Order of two Bloch levels at k = (0, 0, 1) in a body-centred tetragonal lattice with space group I422

A particle in the infinite continuum has H = −∇² + V, with

V = 0.4 C₁ + 0.8 C₂ − 0.6 C₃
C₁ = cos x cos z + cos y cos z
C₂ = cos x cos y cos 2z
C₃ = sin 2x sin y sin z − sin x sin 2y sin z

The coordinates are the phases bᵢ·r of the conventional cell's reciprocal basis, so ∇² = ∂x² + ∂y² + 0.75∂z², with energies in units of ħ²b₁²/2m. Reciprocal vectors G = (h, j, l) have integer entries with h + j + l even, and |G|² = h² + j² + 0.75l².

At Bloch vector k = (0, 0, 1), sector A is odd under (x, y, z) → (−x, y, −z) and (−y, −x, −z). Sector B is even under (−y, −x, −z) and (−y, x, z). Bound their lowest levels, E_A and E_B, and Δ = E_B − E_A.

Bounds are rounded outwards (lower ones down, upper ones up). Percentages and bounds on Δ come from the printed numbers.

Term by term V ≥ −(0.4×2 + 0.8×1 + 0.6×2) = −2.8, and subdividing the cell proves V ≥ v = −0.901.

Sector A has symmetrized waves of kinetic energy 0.75, 2.75, 4, …, of which 13 are needed.

function | kinetic energy t | mean square
f₁ = sin z | 0.75 | 1/2
f₂ = cos x cos y sin z | 2.75 | 1/8
f₃ = cos x sin 2z + cos y sin 2z | 4 | 1/2
f₄ = cos 2x sin z + cos 2y sin z | 4.75 | 1/2
f₅ = sin 2x sin y − sin x sin 2y | 5 | 1/2
f₆ = sin 2x sin y cos 2z − sin x sin 2y cos 2z | 8 | 1/4
f₇ = cos x cos y sin 3z | 8.75 | 1/8
f₈ = sin 3x sin y cos z − sin x sin 3y cos z | 10.75 | 1/4
f₉ = cos 3x cos y sin z + cos x cos 3y sin z | 10.75 | 1/4
f₁₀ = sin 3x sin 2y cos 2z − sin 2x sin 3y cos 2z | 16 | 1/4
f₁₁ = cos 4x sin z + cos 4y sin z | 16.75 | 1/2
f₁₂ = cos 3x cos 3y sin z | 18.75 | 1/8
f₁₃ = cos 4x cos 2y sin z + cos 2x cos 4y sin z | 20.75 | 1/4

C₁f₁ = (1/2) f₃
C₂f₁ = −(1/2) f₂ + (1/2) f₇
C₃f₁ = (1/2) f₅ − (1/2) f₆
Vf₁ = −0.4 f₂ + 0.2 f₃ − 0.3 f₅ + 0.3 f₆ + 0.4 f₇
C₁f₅ = (1/2) f₈
C₂f₅ = −(1/4) f₆ + (1/4) f₁₀
C₃f₅ = (1/2) f₁ − (1/2) f₂ − (1/4) f₄ + (1/2) f₉ − (1/4) f₁₁ − (1/2) f₁₂ + (1/4) f₁₃
Vf₅ = −0.3 f₁ + 0.3 f₂ + 0.15 f₄ − 0.2 f₆ + 0.2 f₈ − 0.3 f₉ + 0.2 f₁₀ + 0.15 f₁₁ + 0.3 f₁₂ − 0.15 f₁₃

So f₁ has energy θ = 0.75, and squared couplings (after normalization) w₂ = 0.4²/4 = 0.04, w₃ = 0.2² = 0.04, w₅ = 0.3² = 0.09, w₆ = 0.3²/2 = 0.045 and w₇ = 0.4²/4 = 0.04. Orthogonal to f₁ and f₅, H ≥ t + v ≥ 2.75 − 0.901 = 1.849. So E = 0.67 is a lower bound if the Schur complement of H − E on f₁ and f₅ is nonnegative. Each other function lowers that by at most the product of its couplings over t + v − E, which leaves 1/2 × [[a, b], [b, c]], with
a = 0.08 − 0.04/1.179 − 0.04/2.429 − 0.045/6.429 − 0.04/7.179 ≥ 0.01703
c = 4.33 − 0.0225/1.179 − 0.0225/3.179 − 0.02/6.429 − 0.065/9.179 − 0.02/14.429 − 0.0225/15.179 − 0.0225/17.179 − 0.01125/19.179 ≥ 4.28888
|b| = |−0.3 + 0.03/1.179 + 0.03/6.429| ≤ 0.26989
As a > 0 and ac ≥ b², E_A ≥ 0.67. From above, f₁ + u f₅ has energy (0.75 − 0.6 u + 5 u²)/(1 + u²), and u = 0.07 gives E_A ≤ 0.7290.

Sector B starts at t = 0.75, 1, 2.75, …, of which nine are needed.

function | t | mean square
g₁ = cos z | 0.75 | 1/2
g₂ = cos x + cos y | 1 | 1
g₃ = cos x cos y cos z | 2.75 | 1/8
g₄ = cos x cos 2z + cos y cos 2z | 4 | 1/2
g₅ = cos 2x cos z + cos 2y cos z | 4.75 | 1/2
g₆ = cos 2x cos y cos 2z + cos x cos 2y cos 2z | 8 | 1/4
g₇ = sin 2x sin y sin 2z − sin x sin 2y sin 2z | 8 | 1/4
g₈ = cos x cos y cos 3z | 8.75 | 1/8
g₉ = sin 3x sin y sin z − sin x sin 3y sin z | 10.75 | 1/4

C₁g₁ = (1/2) g₂ + (1/2) g₄
C₂g₁ = (1/2) g₃ + (1/2) g₈
C₃g₁ = (1/2) g₇
Vg₁ = 0.2 g₂ + 0.4 g₃ + 0.2 g₄ − 0.3 g₇ + 0.4 g₈
C₁g₂ = g₁ + 2 g₃ + (1/2) g₅
C₂g₂ = (1/2) g₄ + (1/2) g₆
C₃g₂ = (1/2) g₉
Vg₂ = 0.4 g₁ + 0.8 g₃ + 0.4 g₄ + 0.2 g₅ + 0.4 g₆ − 0.3 g₉

Here θ = 0.75, and w₂ = 0.2²×2 = 0.08, w₃ = 0.4²/4 = 0.04, w₄ = 0.2² = 0.04, w₇ = 0.3²/2 = 0.045 and w₈ = 0.4²/4 = 0.04. Keeping g₁ and g₂, with E = 0.552 below 2.75 − 0.901:
a = 0.198 − 0.04/1.297 − 0.04/2.547 − 0.045/6.547 − 0.04/7.297 ≥ 0.139
c = 0.896 − 0.16/1.297 − 0.16/2.547 − 0.04/3.297 − 0.08/6.547 − 0.045/9.297 ≥ 0.6806
|b| = |0.4 − 0.08/1.297 − 0.08/2.547| ≤ 0.307
As a > 0 and ac ≥ b², E_B ≥ 0.552. From above, g₁ + u g₂ has energy (0.75 + 0.8 u + 2 u²)/(1 + 2 u²), and u = −0.46 gives E_B ≤ 0.566.

So far −0.177 ≤ Δ ≤ −0.104, which already puts B lower. Now let P project on a sector's n functions of least kinetic energy, listed above or not. Ritz's upper bound ignores the rest. Schur's lower bound keeps the couplings to them, but lowers V to −0.901 among them. Aronszajn's lowers W = V + 0.901 ≥ 0 to WP(PWP)⁻¹PW, and also bounds the second level, which Temple's inequality needs.

sector | n | Ritz (upper) | Schur | Aronszajn | Temple | (upper − best lower)/splitting | time
A | 1 | 0.750 | 0.661 | 0.668 | 0.531 | 61% | 6 ms
A | 3 | 0.716 | 0.680 | 0.682 | 0.635 | 25% | 7 ms
A | 8 | 0.6920 | 0.6870 | 0.6871 | 0.6740 | 3.7% | 7 ms
A | 19 | 0.687612 | 0.687566 | 0.687566 | 0.687235 | 0.034% | 9 ms
A | 44 | 0.68756911 | 0.68756905 | 0.68756905 | 0.68756837 | 4.5×10⁻⁵% | 10 ms
B | 1 | 0.75 | −0.02 | 0.06 | −4.30 | 517% | 5 ms
B | 3 | 0.566 | 0.552 | 0.552 | 0.392 | 10% | 5 ms
B | 7 | 0.565 | 0.552 | 0.553 | 0.408 | 9.0% | 4 ms
B | 16 | 0.554194 | 0.554179 | 0.554179 | 0.553726 | 0.011% | 7 ms
B | 37 | 0.5541822 | 0.5541803 | 0.5541803 | 0.5540974 | 0.0014% | 9 ms

Hence −0.13338881 ≤ Δ ≤ −0.13338685, and B is lower. Among all the levels at this k (uncertified), E_A is band 2 and E_B is band 1.

First-order perturbation theory gives Δ = 0, missing the splitting. Second order gives 0.75 − 0.04/2 − 0.04/3.25 − 0.09/4.25 − 0.045/7.25 − 0.04/8 ≈ 0.6853 for A, which is provably too low, by about 1.7% of |Δ|. For B it gives 0.75 − 0.08/0.25 − 0.04/2 − 0.04/3.25 − 0.045/7.25 − 0.04/8 ≈ 0.3865, which is provably too low, by about 126% of |Δ|.

Against E_A ≈ 0.687569, at n = 8 the Ritz value, 0.691930, is 0.004361 too high and the Schur bound, 0.687063, is 0.000506 too low. The omitted part of the state has mean kinetic energy 8.9 and mean potential −0.07 (uncertified), where the bound assumes −0.901. Giving every omitted function the least of their kinetic energies, 8.75, makes the Schur bound 0.686940, which multiplies its error by 1.2. Using the floor −2.8 instead makes the Schur bound 0.685330, which multiplies its error by 4.4.